CO₄³⁷⁺ as a bow tie, lowest π state: a lower bound from the local energy, built term by term

An electron moves around these fixed nuclei, with positions (x, y, z) in bohr:
  1: charge 6 at (0, 0, 0)
  2: charge 8 at (0.435, 0.2, 0)
  3: charge 8 at (0.435, −0.2, 0)
  4: charge 8 at (−0.435, 0.2, 0)
  5: charge 8 at (−0.435, −0.2, 0)
E is the lowest level that is odd in z. In atomic units, without the constant repulsion between the nuclei, H = −∇²/2 + V, where V is the sum over the nuclei of −(charge)/(distance from the nucleus). The lowest such state is χ = z times a positive function, as it has no nodes beyond those that its symmetry forces. Since ∇²χ = 0, ∇²(χf) = χΔf, where Δf = ∇²f + 2∇χ·∇f/χ.
A variational calculation with many Gaussians gives E ≈ −58.38 (computed). The task is to prove a lower bound without a basis set.

Terms that are alike share a coefficient, and are written as sums:
  Σ is over all the nuclei
  Σ_A is over nucleus 1
  Σ_B is over nuclei 2, 3, 4 and 5
  Σ_K is over the pairs (2, 3) and (4, 5), 0.40 apart
  Σ_L is over the pairs (1, 2), (1, 3), (1, 4) and (1, 5), 0.48 apart
Inside a sum, a is the electron's distance from the first nucleus and b from the second. So |∇a| = 1 and Δa = 4/a, and c = ∇a·∇b is the cosine of the angle between the directions to the two nuclei. Also r² = x² + y² + z².

The local energy of φ = χ exp(−S) is
  W = Hφ/φ = V + ΔS/2 − |∇S|²/2.
For any state ψ of this symmetry, integration by parts gives ⟨ψ|H − W|ψ⟩ = ∫|∇ψ − ψ∇φ/φ|²/2 ≥ 0, so E ≥ inf W (Barta's inequality). Here S must be finite inside the region. It may have cusps, but no kink across a surface, which would add a delta function to W. W is concave in the coefficients of S, so optimizing them is a convex problem with one constraint for each configuration, and only a few constraints are active. Adding a multiple of f to S changes W at the rate Δf/2 − ∇S·∇f. It can raise the best bound by at most its coefficient times the sum of these rates, weighted by the active constraints' Lagrange multipliers. Limits are for ε → 0⁺. Where W diverges, the constraint is that its leading coefficient is not negative, and the rates are those of that coefficient. The rates use the printed coefficients. Multipliers and optimized values are only computed. The multipliers add up to 1, apart from those where W diverges, and negligible ones are left out. “Proved” means that W ≥ the bound was verified for all configurations by interval arithmetic on boxes, with 1/r as a coordinate far away, and with each pole bounded through its coefficient. Proved bounds are rounded down, and the gaps and their percentages come from the bounds and E as printed.

Start with S = α Σ_A(a) + β Σ_B(a), a product of orbitals on all the nuclei. W's poles at the nuclei must not be negative, so α ≥ 3 and β ≥ 4. But far away all the ∇a are parallel, so |∇S|² tends to at least 361, and the best bound is only −361/2. S needs each cusp only near its own nucleus.

Each new term comes from a scan of simple ones, with additive constants sized from the variational calculation. Every candidate in turn is added, with all the coefficients roughly optimized, and one is picked by how close its bound comes to the computed E, with a penalty for a long formula. The other candidates shown are sampled afterwards, favouring those that gain, but leaving out any that beat it or nearly tie. Pairs of the candidates shown are tried too, though some may be skipped. A pair is kept only if it looks clearly better than those tried that include the term picked and have no tiny coefficient. The search also tries dropping a term that it added earlier, or changing any additive constant in it. These tries are reported only when they are adopted.

Round 1. About 170 candidates are tried for a term γf, including these:
  f = ln(Σ(exp(−8a))), for which, with m for the sum, ∇m = Σ((−8 exp(−8a))∇a), Δm = Σ((64 − 32/a) exp(−8a)) and Δf = Δm/m − |∇m|²/m².
  f = Σ_L(ln(0.3 + (a − b)²)), Δf = Σ_L(8(a − b)/(a(0.3 + (a − b)²)) − 8(a − b)/(b(0.3 + (a − b)²)) + 4(1 − c)/(0.3 + (a − b)²) + 8(a − b)²(c − 1)/(0.3 + (a − b)²)²).
  f = Σ_L(a/(0.3 + b)), Δf = Σ_L(4/(a(0.3 + b)) − 4a/(b(0.3 + b)²) − 2c/(0.3 + b)² + 2a/(0.3 + b)³).
  f = Σ_L(ln(0.1 + ab)), Δf = Σ_L(4a/(b(0.1 + ab)) + 4b/(a(0.1 + ab)) + 2c/(0.1 + ab) − a²/(0.1 + ab)² − b²/(0.1 + ab)² − 2abc/(0.1 + ab)²).
  f = 1/(0.03 + r²), Δf = 8r²/(0.03 + r²)³ − 10/(0.03 + r²)².
  f = ln(1.5 Σ_A(exp(−3a)) + Σ_B(exp(−3a))).
With all the coefficients optimized again:
  f | best γ | bound
  ln(Σ(exp(−8a))) | −0.66 | −63.6
  Σ_L(ln(0.3 + (a − b)²)) | −0.84 | −62.4
  Σ_L(a/(0.3 + b)) | −1.2 | −72.0
  Σ_L(ln(0.1 + ab)) | 0.87 | −62.5
  1/(0.03 + r²) | no gain (meaning under about 1% of what is left to gain)
  ln(1.5 Σ_A(exp(−3a)) + Σ_B(exp(−3a))) | −2.2 | −59.2
Keep ln(1.5 Σ_A(exp(−3a)) + Σ_B(exp(−3a))), so that S = α Σ_A(a) + β Σ_B(a) + γ ln(1.5 Σ_A(exp(−3a)) + Σ_B(exp(−3a))).
With γ = −2.2, β = 0.88 and α = −0.88, E ≥ −59.28 is proved, which leaves a gap of 0.90 to the computed E.
At the optimum, the active constraints are:
  (1) (0.393, 0, 0.293), 0.36 from nuclei 2 and 3: multiplier 0.7
  (2) (0, 0, 0.21), 0.21 from nucleus 1: multiplier 0.28
  (3) (0.68, 0.23, 0), 0.25 from nucleus 2: multiplier 0.02

Round 2. About 150 candidates are tried for a term δf, including these:
  f = ln(Σ(1/(0.5 + a²))), for which, with m for the sum, ∇m = Σ((−2a/(0.5 + a²)²)∇a), Δm = Σ(8a²/(0.5 + a²)³ − 10/(0.5 + a²)²) and Δf = Δm/m − |∇m|²/m².
  f = ln(Σ(1/(0.2 + a²))), for which, with m for the sum, ∇m = Σ((−2a/(0.2 + a²)²)∇a), Δm = Σ(8a²/(0.2 + a²)³ − 10/(0.2 + a²)²) and Δf = Δm/m − |∇m|²/m².
  f = ln(Σ(1/(0.5 + a)²)), for which, with m for the sum, ∇m = Σ((−2/(0.5 + a)³)∇a), Δm = Σ(6/(0.5 + a)⁴ − 8/(a(0.5 + a)³)) and Δf = Δm/m − |∇m|²/m².
  f = Σ_K(ln(0.1 + (a − b)²)), Δf = Σ_K(8(a − b)/(a(0.1 + (a − b)²)) − 8(a − b)/(b(0.1 + (a − b)²)) + 4(1 − c)/(0.1 + (a − b)²) + 8(a − b)²(c − 1)/(0.1 + (a − b)²)²).
With all the coefficients optimized again:
  f | rates at (1), (2), (3) | weighted sum | best δ | bound
  ln(Σ(1/(0.5 + a²))) | 0.44, −2.8, 3.7 | −0.40 | −1.2 | −58.92
  ln(Σ(1/(0.2 + a²))) | 1.1, −4.3, 4.5 | −0.34 | −0.22 | −59.21
  ln(Σ(1/(0.5 + a)²)) | 2.3, −3.7, 5.9 | 0.69 | 0.59 | −59.12
  Σ_K(ln(0.1 + (a − b)²)) | 15, 12, −6.6 | 14 | 0.028 | −59.02
Keep ln(Σ(1/(0.5 + a²))), so that S = α Σ_A(a) + β Σ_B(a) + γ ln(1.5 Σ_A(exp(−3a)) + Σ_B(exp(−3a))) + δ ln(Σ(1/(0.5 + a²))).
With δ = −1.2, γ = −2.1, β = 0.53 and α = −0.83, E ≥ −58.93 is proved, which leaves a gap of 0.55.
At the optimum, the active constraints are:
  (1) (0.255, 0, 0.328), 0.42 from nuclei 1, 2 and 3: multiplier 0.88
  (2) (0, 0, 0.13), 0.13 from nucleus 1: multiplier 0.08
  (3) (0.49, 0.25, 0), 0.074 from nucleus 2: multiplier 0.04

Round 3. About 140 candidates are tried for a term ηf, including these:
  f = Σ_L(ln(a² + b²)), Δf = Σ_L(20/(a² + b²) − 4a²/(a² + b²)² − 4b²/(a² + b²)² − 8abc/(a² + b²)²).
  f = ln(Σ(1/(0.2 + a²))).
  f = z²/√(0.3 + r²), Δf = −9z²/((0.3 + r²)√(0.3 + r²)) + 3r²z²/((0.3 + r²)²√(0.3 + r²)) + 6/√(0.3 + r²).
  f = y²/(0.3 + r²), Δf = 2/(0.3 + r²) − 18y²/(0.3 + r²)² + 8r²y²/(0.3 + r²)³.
With all the coefficients optimized again:
  f | rates at (1), (2), (3) | weighted sum | best η | bound
  Σ_L(ln(a² + b²)) | −16, 84, −46 | −9.2 | −0.0063 | −58.87
  ln(Σ(1/(0.2 + a²))) | 1.7, −8.4, −3.7 | 0.68 | 0.28 | −58.80
  z²/√(0.3 + r²) | −2.1, 3.0, 3.9 | −1.5 | −0.20 | −58.65
  y²/(0.3 + r²) | 2.1, 3.2, −2.7 | 2.0 | 0.12 | −58.70
Keep z²/√(0.3 + r²), so that S = α Σ_A(a) + β Σ_B(a) + γ ln(1.5 Σ_A(exp(−3a)) + Σ_B(exp(−3a))) + δ ln(Σ(1/(0.5 + a²))) + ηz²/√(0.3 + r²).
With η = −0.2, δ = −1.6, γ = −2.17, β = 0.427 and α = −0.93, E ≥ −58.67 is proved, which leaves a gap of 0.29.
At the optimum, the active constraints are:
  (1) (0.32, 0, 0.36), 0.43 from nuclei 2 and 3: multiplier 0.63
  (2) (0.23, 0, 0), 0.23 from nucleus 1: multiplier 0.22
  (3) (0, 0.61, 0), 0.60 from nuclei 2 and 4: multiplier 0.08
  (4) (0.53, 0.31, 0), 0.15 from nucleus 2: multiplier 0.06
  (5) (0, 0, 0.16), 0.16 from nucleus 1: multiplier 0.01

Round 4. About 140 candidates are tried for a term ζf, including these:
  f = Σ_K(ln(0.03 + (a − b)²)), Δf = Σ_K(8(a − b)/(a(0.03 + (a − b)²)) − 8(a − b)/(b(0.03 + (a − b)²)) + 4(1 − c)/(0.03 + (a − b)²) + 8(a − b)²(c − 1)/(0.03 + (a − b)²)²).
  f = ln(Σ(exp(−8a))).
  f = ln(Σ(1/(0.5 + a))), for which, with m for the sum, ∇m = Σ((−1/(0.5 + a)²)∇a), Δm = Σ(2/(0.5 + a)³ − 4/(a(0.5 + a)²)) and Δf = Δm/m − |∇m|²/m².
  f = x²/(0.1 + r²), Δf = 2/(0.1 + r²) − 18x²/(0.1 + r²)² + 8r²x²/(0.1 + r²)³.
  f = ln(Σ(1/(0.2 + a)⁴)), for which, with m for the sum, ∇m = Σ((−4/(0.2 + a)⁵)∇a), Δm = Σ(20/(0.2 + a)⁶ − 16/(a(0.2 + a)⁵)) and Δf = Δm/m − |∇m|²/m².
  f = Σ_K(ab/(a + b)), Δf = Σ_K(4a/(b(a + b)) + 4b/(a(a + b)) + 2c/(a + b) − 2a(3 + c)/(a + b)² − 2b(3 + c)/(a + b)² + 4ab(1 + c)/(a + b)³).
With all the coefficients optimized again:
  f | rates at (1), (2), (3), (4), (5) | weighted sum | best ζ | bound
  Σ_K(ln(0.03 + (a − b)²)) | 36, 76, −26, −48, 42 | 35 | 0.0019 | −58.600
  ln(Σ(exp(−8a))) | 17, −29, 34, −37, −46 | 4.4 | 0.012 | −58.628
  ln(Σ(1/(0.5 + a))) | 1.76, −6.12, 3.18, 0.420, −3.96 | 0.0024 | no gain
  x²/(0.1 + r²) | −0.85, −13, 2.1, −5.5, 8.0 | −3.5 | −0.0068 | −58.639
  ln(Σ(1/(0.2 + a)⁴)) | 16, −19, 21, −37, −49 | 4.9 | 0.0039 | −58.643
  Σ_K(ab/(a + b)) | −1.5, 3.9, −2.9, 0.041, 2.2 | −0.29 | −0.091 | −58.641
Keep Σ_K(ln(0.03 + (a − b)²)), so that S = α Σ_A(a) + β Σ_B(a) + γ ln(1.5 Σ_A(exp(−3a)) + Σ_B(exp(−3a))) + δ ln(Σ(1/(0.5 + a²))) + ηz²/√(0.3 + r²) + ζ Σ_K(ln(0.03 + (a − b)²)).
With ζ = 0.002, η = −0.196, δ = −1.57, γ = −2.183, β = 0.41 and α = −0.908, E ≥ −58.61 is proved, which leaves a gap of 0.23.

So far, S = −0.908 Σ_A(a) + 0.41 Σ_B(a) − 2.183 ln(1.5 Σ_A(exp(−3a)) + Σ_B(exp(−3a))) − 1.57 ln(Σ(1/(0.5 + a²))) − 0.196z²/√(0.3 + r²) + 0.002 Σ_K(ln(0.03 + (a − b)²))
gives E ≥ −58.61. The gap is 0.39% of the binding energy, −E.

The search went further. Those steps are left out, as each gained little or was not proved, but they did lead to a better bound. The best one proved is E ≥ −58.58, which leaves a gap of 0.20, and comes from
  S = −0.875 Σ_A(a) + 0.414 Σ_B(a) − 2.155 ln(1.5 Σ_A(exp(−3a)) + Σ_B(exp(−3a))) − 1.6 ln(Σ(1/(0.5 + a²))) − 0.2z²/√(0.3 + r²) + 0.002 Σ_K(ln(0.03 + (a − b)²)) − 0.3 Σ_K((a − b)⁴).